The transverse-field Ising model on a 10-site fragment of the simple cubic lattice, at Γ = 1

With Pauli matrices on 10 sites, H = C − Γ Σ Xᵢ and C = Σ J ZᵢZⱼ over 11 bonds:
J = 2 on 1–2, 2–5
J = 1 on 2–3, 8–9, 9–10
J = −1 on 1–4, 4–5, 4–7, 6–7, 6–9, 7–10
Bound the lowest energy E₀.

Bounds are rounded outwards (lower ones down, upper ones up), and the values g(b) are rounded down before they are summed. Errors come from the printed bounds.

C is least, −11, in 8 configurations, such as {2,8} down, which frustrates 9–10. So −11 − 10×1 = −21 ≤ E₀ ≤ −11. Give each site half of its bonds' energy, of size at most ½Σ|J|. Xᵢ anticommutes with that, so E₀ ≥ −2×√(1² + 0.5²) − 2×√(1² + 1²) − 5×√(1² + 1.5²) − √(1² + 2.5²) ≥ −16.771.

No off-diagonal element is positive, so E₀ ≥ min Hψ/ψ over configurations, for any ψ > 0 (Barta). Take ψ = r^(C/2) with r = 0.69. If flipping site i raises C by 2bᵢ, then Hψ/ψ = Σ g(bᵢ) with g(b) = −b/2 − 0.69ᵇ, which is at least −2.657 at b = 5, −1.829 at 3, −1.477 at 2, −1.19 at 1, −1 at 0, −0.95 at −1, −1.101 at −2, −1.545 at −3, −3.894 at −5. The worst configuration at each value of C:
C | configurations | down spins of the worst | Hψ/ψ
−11 | 8 | {2,8} | g(5) + 4g(3) + g(2) + 3g(1) + g(0) ≥ −16.02
−9 | 24 | {2} | g(5) + 4g(3) + g(2) + g(1) + g(0) + 2g(−1) ≥ −15.54
−7 | 40 | {2,6,8} | g(5) + 3g(3) + 3g(1) + g(0) + g(−1) + g(−2) ≥ −14.765
−5 | 88 | {2,6} | g(5) + 3g(3) + 2g(1) + g(0) + g(−1) + g(−2) + g(−3) ≥ −15.12
−3 | 160 | {1,3,4,5,6} | g(5) + 2g(3) + 2g(1) + g(0) + 2g(−1) + g(−2) + g(−3) ≥ −14.241
−1 | 192 | {8} | 2g(3) + g(2) + 2g(1) + g(0) + 3g(−1) + g(−5) ≥ −15.259
1 | 192 | {} | 2g(3) + g(2) + g(0) + 5g(−1) + g(−5) ≥ −14.779
3 | 160 | {1,2,3,5,8} | g(3) + g(2) + 2g(1) + g(0) + 2g(−1) + 2g(−3) + g(−5) ≥ −15.57
5 | 88 | {4,6,9} | g(3) + g(2) + g(1) + g(0) + 2g(−1) + 3g(−3) + g(−5) ≥ −15.925
7 | 40 | {4} | g(2) + g(1) + g(0) + 3g(−1) + 3g(−3) + g(−5) ≥ −15.046
9 | 24 | {1,2,3,5,7,8} | 2g(1) + g(0) + g(−1) + g(−2) + 4g(−3) + g(−5) ≥ −15.505
11 | 8 | {4,6} | g(0) + 3g(−1) + g(−2) + 4g(−3) + g(−5) ≥ −15.025
So Barta's bound is E₀ ≥ −16.02.

The eigenvector certifies −14.69831 ≤ E₀ ≤ −14.69830. It has mean X ≈ 0.60, and weight ≈ 0.44 on the 8 minima of C. Optimized Barta and Rayleigh bounds, with sizes counted after symmetry, and errors from that upper end relative to the 3.6983 that it gains below −11:
  log ψ ∝ C (1 parameter): −16.006 (35%) and −14.414 (7.7%)
  a weight per bond (9 parameters): −15.674 (26%) and −14.483 (5.8%)
  + ZᵢZⱼ at distance 2 (19 parameters, 0.2 s): −14.991 (7.9%) and −14.647 (1.4%)
  + all ZᵢZⱼ (37 parameters, 0.1 s): −14.913 (5.8%) and −14.671 (0.74%)
  + any function of each bᵢ (41 parameters, 0.2 s): −14.796 (2.6%) and −14.683 (0.41%)
Minimizing ⟨H⟩ subject only to ⟨O†O⟩ ≥ 0 needs no enumeration. It gives −15.065 (9.9%; 120 moments) with O spanned by 1 and single Paulis, −15.065 (9.9%; 210 moments) with bond ZZ too and −14.715 (0.45%; 1013 moments, 0.5 s) with all bond strings.

The two simple lower bounds at other fields, each retuned, with wC shared out among the sites and the rest bounded by C's minimum:
Γ | w | anticommutation ≥ | r | Barta ≥ | E₀ ≤
0.25 | 0.3 | −12.43 | 0.493 | −11.81 | −11.43
3 | 1 | −33.09 | 0.854 | −32.72 | −31.47
10 | 1 | −101.00 | 0.9515 | −100.86 | −100.42